Concavity between exact solutions for a sextic potential on the line

(a) A particle on the line has H = −d²/dx² + V with V = 9x⁶/4 + 3x⁴ − 15x²/2 (ħ²/2m = 1). E₀ is its lowest energy. Enclose E₀ using nearby potentials whose lowest states are known in closed form.
(b) As in (a), with V = 4x⁶ + 4x⁴ − 31x²/3.
(c) As in (a), with V = 9x⁶ + 6x⁴ − 16x².

Bounds, including those on roots, are rounded outwards (lower ones down, upper ones up). Gaps and percentages come from the rounded numbers as printed.

(a) The ground state has no node, so work among even states. By symmetry all formulas are written for x > 0.

Let λ be the coefficient of x² in V, here −15/2. The lowest level E(λ) is a minimum of linear functions, so it is concave. With φ = e^(−3x⁴/8 − x²/2),
  Hφ = [(λ + 7/2)x² + 1]φ
  H(x²φ) = [(λ + 19/2)x⁴ + 5x² − 2]φ
  H(x⁴φ) = [(λ + 31/2)x⁶ + 9x⁴ − 12x²]φ
At λ = −6N − 7/2, H keeps polynomials of degree N in x², times φ. The N + 1 eigenfunctions so found have at most N nodes in x > 0, so they are the lowest.

N = 0, λ = −7/2: E = 1.

N = 1, λ = −19/2: the matrix [[1, −2], [−6, 5]] has the characteristic polynomial (E + 1)(E − 7), with lowest root −1.

N = 2, λ = −31/2: the matrix [[1, −2, 0], [−12, 5, −12], [0, −6, 9]] has the characteristic polynomial E³ − 15E² − 37E + 243, with lowest root between −4.5907 and −4.5906.

The chord from N = 0 to 1 lies under the curve, so E₀ ≥ (1/3)(1) + (2/3)(−1) ≥ −0.3334. The chord from N = 2 to 1, continued, lies over it: E₀ ≤ (4/3)(−1) − (1/3)(−4.5907) ≤ 0.1969.

A trial state does better. Take ψ = (1 + 2x²)φ with φ = e^(−7x²/4), so that ψ′/φ = x/2 − 7x³. Averaging over the normalized φ², ⟨xⁿ⁺²⟩/⟨xⁿ⟩ = (n + 1)/7, so ⟨x²⟩ = 1/7, ⟨x⁴⟩ = 3/49, ⟨x⁶⟩ = 15/343, ⟨x⁸⟩ = 15/343 and ⟨x¹⁰⟩ = 135/2401. Then
  norm = ⟨4x⁴ + 4x² + 1⟩ = 12/49 + 4/7 + 1 = 89/49
  kinetic = ⟨49x⁶ − 7x⁴ + x²/4⟩ = 15/7 − 3/7 + 1/28 = 7/4
  potential = ⟨9x¹⁰ + 21x⁸ − 63x⁶/4 − 27x⁴ − 15x²/2⟩ = 1215/2401 + 45/49 − 135/196 − 81/49 − 15/14 = −19101/9604
and E₀ ≤ (7/4 − 19101/9604)/(89/49) = −1147/8722 < −0.1315.

So −0.3334 ≤ E₀ ≤ −0.1315, a gap of 7.2% of the zero-point energy (2.80). Numerically (uncertified) E₀ ≈ −0.20995. On the same scale the lower bound misses it by 4.4%, and the upper bounds 0.1969 and −0.1315 by 15% and 2.8%.

(b) Let λ be the coefficient of x² in V, here −31/3. With φ = e^(−x⁴/2 − x²/2),
  Hφ = [(λ + 5)x² + 1]φ
  H(x²φ) = [(λ + 13)x⁴ + 5x² − 2]φ
  H(x⁴φ) = [(λ + 21)x⁶ + 9x⁴ − 12x²]φ
At λ = −8N − 5, H keeps polynomials of degree N in x², times φ.

N = 0, λ = −5: E = 1.

N = 1, λ = −13: the matrix [[1, −2], [−8, 5]] has the characteristic polynomial E² − 6E − 11, with lowest root 3 − 2√5, between −1.4722 and −1.4721.

N = 2, λ = −21: the matrix [[1, −2, 0], [−16, 5, −12], [0, −8, 9]] has the characteristic polynomial E³ − 15E² − 69E + 339, with lowest root between −5.9863 and −5.9862.

The chord from N = 0 to 1 lies under the curve, so E₀ ≥ (1/3)(1) + (2/3)(−1.4722) ≥ −0.6482. The chord from N = 2 to 1, continued, lies over it: E₀ ≤ (4/3)(−1.4721) − (1/3)(−5.9863) ≤ 0.0327.

A trial state does better. Take ψ = (1 + 5x²/2)φ with φ = e^(−15x²/8), so that ψ′/φ = 5x/4 − 75x³/8. Averaging over the normalized φ², ⟨xⁿ⁺²⟩/⟨xⁿ⟩ = 2(n + 1)/15, so ⟨x²⟩ = 2/15, ⟨x⁴⟩ = 4/75, ⟨x⁶⟩ = 8/225, ⟨x⁸⟩ = 112/3375 and ⟨x¹⁰⟩ = 224/5625. Then
  norm = ⟨25x⁴/4 + 5x² + 1⟩ = 1/3 + 2/3 + 1 = 2
  kinetic = ⟨5625x⁶/64 − 375x⁴/16 + 25x²/16⟩ = 25/8 − 5/4 + 5/24 = 25/12
  potential = ⟨25x¹⁰ + 45x⁸ − 487x⁶/12 − 143x⁴/3 − 31x²/3⟩ = 224/225 + 112/75 − 974/675 − 572/225 − 62/45 = −388/135
and E₀ ≤ (25/12 − 388/135)/2 = −427/1080 < −0.3953.

So −0.6482 ≤ E₀ ≤ −0.3953, a gap of 7.4% of the zero-point energy (3.44). Numerically (uncertified) E₀ ≈ −0.48640. On the same scale the lower bound misses it by 4.7%, and the upper bounds 0.0327 and −0.3953 by 15% and 2.6%.

(c) Let λ be the coefficient of x² in V, here −16. With φ = e^(−3x⁴/4 − x²/2),
  Hφ = [(λ + 8)x² + 1]φ
  H(x²φ) = [(λ + 20)x⁴ + 5x² − 2]φ
  H(x⁴φ) = [(λ + 32)x⁶ + 9x⁴ − 12x²]φ
At λ = −12N − 8, H keeps polynomials of degree N in x², times φ.

N = 0, λ = −8: E = 1.

N = 1, λ = −20: the matrix [[1, −2], [−12, 5]] has the characteristic polynomial E² − 6E − 19, with lowest root 3 − 2√7, between −2.2916 and −2.2915.

N = 2, λ = −32: the matrix [[1, −2, 0], [−24, 5, −12], [0, −12, 9]] has the characteristic polynomial E³ − 15E² − 133E + 531, with lowest root between −8.3913 and −8.3912.

The chord from N = 0 to 1 lies under the curve, so E₀ ≥ (1/3)(1) + (2/3)(−2.2916) ≥ −1.1944. The chord from N = 2 to 1, continued, lies over it: E₀ ≤ (4/3)(−2.2915) − (1/3)(−8.3913) ≤ −0.2582.

A trial state does better. Take ψ = (1 + 5x²)φ with φ = e^(−5x²/2), so that ψ′/φ = 5x − 25x³. Averaging over the normalized φ², ⟨xⁿ⁺²⟩/⟨xⁿ⟩ = (n + 1)/10, so ⟨x²⟩ = 1/10, ⟨x⁴⟩ = 3/100, ⟨x⁶⟩ = 3/200, ⟨x⁸⟩ = 21/2000 and ⟨x¹⁰⟩ = 189/20000. Then
  norm = ⟨25x⁴ + 10x² + 1⟩ = 3/4 + 1 + 1 = 11/4
  kinetic = ⟨625x⁶ − 250x⁴ + 25x²⟩ = 75/8 − 15/2 + 5/2 = 35/8
  potential = ⟨225x¹⁰ + 240x⁸ − 331x⁶ − 154x⁴ − 16x²⟩ = 1701/800 + 63/25 − 993/200 − 231/50 − 8/5 = −5231/800
and E₀ ≤ (35/8 − 5231/800)/(11/4) = −1731/2200 < −0.7868.

So −1.1944 ≤ E₀ ≤ −0.7868, a gap of 9.0% of the zero-point energy (4.54). Numerically (uncertified) E₀ ≈ −0.96464. On the same scale the lower bound misses it by 5.1%, and the upper bounds −0.2582 and −0.7868 by 16% and 3.9%.